Two proposed lower bounds for masses 5, 1 and ∞ and charges −1, −2 and 3

In the 3D continuum (ħ = 1), three particles with masses 5, 1 and ∞ and charges −1, −2 and 3 have
H = p₁²/10 + p₂²/2 + 2/r₁₂ − 3/r₁₃ − 6/r₂₃.
E is the bottom of the spectrum, with particle 3 fixed.
Test these claims.
(a) The state exp(−15r₁₃ − 6r₂₃) minimizes the rest of H, and any change to it costs energy, so adding its repulsion gives E ≥ −81/2 + 2·5.160.
(b) In exp(−15r₁₃ − 6r₂₃), H has a mean of −30.1793 and a variance of 82.01. Free particles have energy 0, so by Temple's inequality E ≥ −30.1793 − 82.01/30.1793.

Final and intermediate bounds are rounded outwards (lower ones down, upper ones up) unless marked otherwise, with their coefficients rounded in the safe direction, a claim's repulsion down and a claim's variance up. The gap comes from the printed bounds.

1. A trial state. Any state's mean energy bounds E from above. Put r₁₂ = x + y, r₁₃ = x + z, r₂₃ = y + z, with volume r₁₂r₁₃r₂₃ dx dy dz. For the weight exp(−αx − βy − γz), let Π = αβγ. In units of 1/Π³, the overlap (the integral of 1) is 2(α + β + γ)(αβ + αγ + βγ) − 4Π, and the integral of 1/r₁₂ is 2α²β² + (α + β + γ)Π. By parts, ψ = e^(−F) has ⟨p²⟩ = ⟨∇²F⟩/2. Take ψ = exp(r₁₂/2 − 13r₁₃/2 − 5r₂₃/2).
ψ² has (α, β, γ) = (12, 4, 18), Π = 864 and overlap 2·34·336 − 4·864 = 19392. 1/r₁₂ gives 2·48² + 29376 = 33984, 1/r₁₃ gives 2·216² + 29376 = 122688 and 1/r₂₃ gives 2·72² + 29376 = 39744.
Then p₁² gives −(1/2)·33984 + (13/2)·122688 = 780480 and p₂² gives −(1/2)·33984 + (5/2)·39744 = 82368. The kinetic energy is 0.1·780480 + (1/2)·82368 = 119232 and the net attraction is −2·33984 + 3·122688 + 6·39744 = 538560.
Multiplying the exponents by λ gives ⟨H⟩ ≤ 6.1486λ² − 27.772λ. At λ ≈ 2.258, E ≤ −27.772²/(4·6.1486) ≤ −31.36.

2. A bound that holds. Without 2/r₁₂ the ground state is exp(−15r₁₃ − 6r₂₃), at −45/2 − 18 = −81/2, and the next level is 27/2 higher. The bare ground state has ⟨r₁₂⟩ = 3/30 + 3/12 − (3·15² + 7·15·6 + 3·6²)/(2·21³) ≤ 0.2738, so by Cauchy–Schwarz 2/r₁₂ is at least 2/0.2738 times its projector. That lifts this one state and leaves the next level where it is.
E ≥ −81/2 + min(2/0.2738, 27/2) ≥ −33.20.

3. The claims.
(a) comes to −30.18, and is false: the trial state lies at least 1.18 below it. A small change costs only at second order, and lowers the repulsion at first order. First-order perturbation theory is an upper bound.
(b) comes to about −32.90, which the bounds here don't decide. The argument fails. Temple needs the rest of the spectrum to lie above 0, but a continuum already starts at −45/2.

Result: −33.20 ≤ E ≤ −31.36. The gap is 5.9% of the trial state's total binding, 31.36.